Barta's bound for the XY model on a truncated tetrahedron with capped hexagons

For 16 spins 1/2, H = Σ (−SᵢˣSⱼˣ − SᵢʸSⱼʸ) over 42 bonds: the path 1–2–…–16, 1–3, 1–5, 1–6, 1–13, 2–10, 2–12, 2–13, 3–5, 3–10, 4–8, 4–9, 4–10, 5–7, 5–8, 6–13, 6–14, 7–14, 7–15, 8–15, 9–11, 9–15, 10–12, 11–15, 11–16, 12–16, 13–16, 14–16. Bound the lowest energy E with total Sᶻ = 0, and the step from E to the lowest energy with Sᶻ = 1.

Bounds are rounded outwards (lower ones down, upper ones up) unless marked “about”, and the stars' minima are rounded down. Errors and the step's range come from the printed bounds.

Every exchange element is −1/2, though the graph has odd loops, so E ≥ min Hψ/ψ for any ψ > 0 on the 12,870 configurations with 8 spins down. If a counts antiparallel bonds, ψ = 1 has Hψ/ψ = −0.5a. As a is at most 28 and averages 42×2×8×8/(16×15) = 112/5, −14 ≤ E ≤ −11.200.

Take ψ = tᵃ with t = 1.09. Exchanging an antiparallel bond's spins adds −½t^(the change in a) to the diagonal energy. The worst configuration at each a:
a | configurations | down spins of the worst | Hψ/ψ
28 | 102 | {1,2,4,7,8,11,12,14} | −½(4 + 8t⁻¹ + 8t⁻² + 8t⁻³) ≥ −12.126
27 | 456 | {2,4,5,6,8,11,12,14} | −½(3t + 5 + 7t⁻¹ + 7t⁻² + 4t⁻³ + t⁻⁴) ≥ −12.191
26 | 1104 | {1,4,5,7,10,11,12,14} | −½(6t + 7 + 6t⁻¹ + 4t⁻² + 3t⁻⁴) ≥ −12.269
25 | 1560 | {2,5,6,7,9,10,11,13} | −½(2t² + 6t + 6 + 5t⁻¹ + 3t⁻² + 3t⁻³) ≥ −12.173
24 | 1638 | {4,5,6,7,9,11,12,13} | −½(t³ + 4t² + 5t + 3 + 8t⁻¹ + 3t⁻²) ≥ −12.181
23 | 1824 | {4,5,6,7,10,11,12,13} | −½(2t³ + 4t² + 6t + 7 + 4t⁻¹) ≥ −12.277
22 | 1728 | {2,5,6,7,8,10,11,12} | −½(2t⁴ + 2t³ + 2t² + 10t + 6) ≥ −12.345
21 | 1512 | {1,2,4,6,8,9,12,13} | −½(2t⁵ + 2t³ + 8t² + 2t + 1 + 6t⁻¹) ≥ −11.929
20 | 1080 | {3…7,10,11,12} | −½(8t³ + 8t² + 4) ≥ −11.933
19 | 648 | {1,2,3,5,6,7,11,12} | −½(2t⁵ + 2t⁴ + 2t³ + 4t² + 5t + 1 + 2t⁻¹ + t⁻³) ≥ −11.150
18 | 552 | {1,2,3,5,6,7,10,11} | −½(2t⁵ + 2t⁴ + 5t³ + 4t² + 3t + 1 + t⁻²) ≥ −11.120
17 | 264 | {1,3,4,5,6,8,9,11} | −½(2t⁵ + 3t⁴ + 4t³ + 3t² + 2t + 1 + t⁻¹ + t⁻³) ≥ −10.464
16 | 204 | {1,3,4,5,6,9,10,11} | −½(4t⁵ + 4t⁴ + 4t³ + 4t²) ≥ −10.867
15 | 48 | {1…6,8,9} | −½(3t⁵ + 3t⁴ + 3t³ + t² + 2t + 1 + 2t⁻¹) ≥ −9.470
14 | 120 | {1…5,7,8,10} | −½(5t⁵ + 3t⁴ + 2t³ + 2t² + t + 1) ≥ −9.493
13 | 24 | {1…8} | −½(4t⁵ + 5t⁴ + 2t³ + 2t) ≥ −8.992
12 | 6 | {1…5,8,9,10} | −½(8t⁵ + 4t⁴) ≥ −8.978
So E ≥ −12.345. Raising t worsens the row a = 22, and lowering it a = 26. Numerically, those values of a hold 11% and 17% of the true state's weight.

For comparison, a star of d bonds with Sᶻ = m has its lowest level at −Δ/4 − ½√((d+1)²/4 + (Δ² − 1)m²) if |m| ≤ (d − 1)/2, where Δ = 0 is the zz coupling. Its polarized states, at Δd/4, lie higher. H is half the sum of the stars of 5 and 6 bonds around every site, with the minima −6/4 and −½√(3.5² − 1×0.5²), so E ≥ ½(−12×1.5 − 4×1.733) = −12.466.

The eigenvector certifies −11.66033 ≤ E ≤ −11.66032. Barta's and Rayleigh's bounds, each optimized, with parameters counted after symmetry and errors relative to that upper end:
  tᵃ (1 parameter): −12.291 (5.4%) and −11.628 (0.28%)
  a factor per bond (3 parameters): −12.239 (5.0%) and −11.630 (0.26%)
  + pairs at distance 2 (7 parameters, 0.2 s): −11.775 (0.98%) and −11.65986 (0.0039%)
  + all pairs (7 parameters, 0.1 s): −11.775 (0.98%) and −11.65986 (0.0039%)
Rayleigh's best t is about 1.126, and at its unrounded value Barta's bound is about −12.9.

With 7 spins down, such functions give [−11.596, −11.47243]. So by them alone the step lies between −11.596 + 11.65986 = 0.06386 and −11.47243 + 11.775 = 0.30257. That sector's eigenvector certifies [−11.47289, −11.47288], and the two eigenvectors narrow the difference to [0.18743, 0.18745].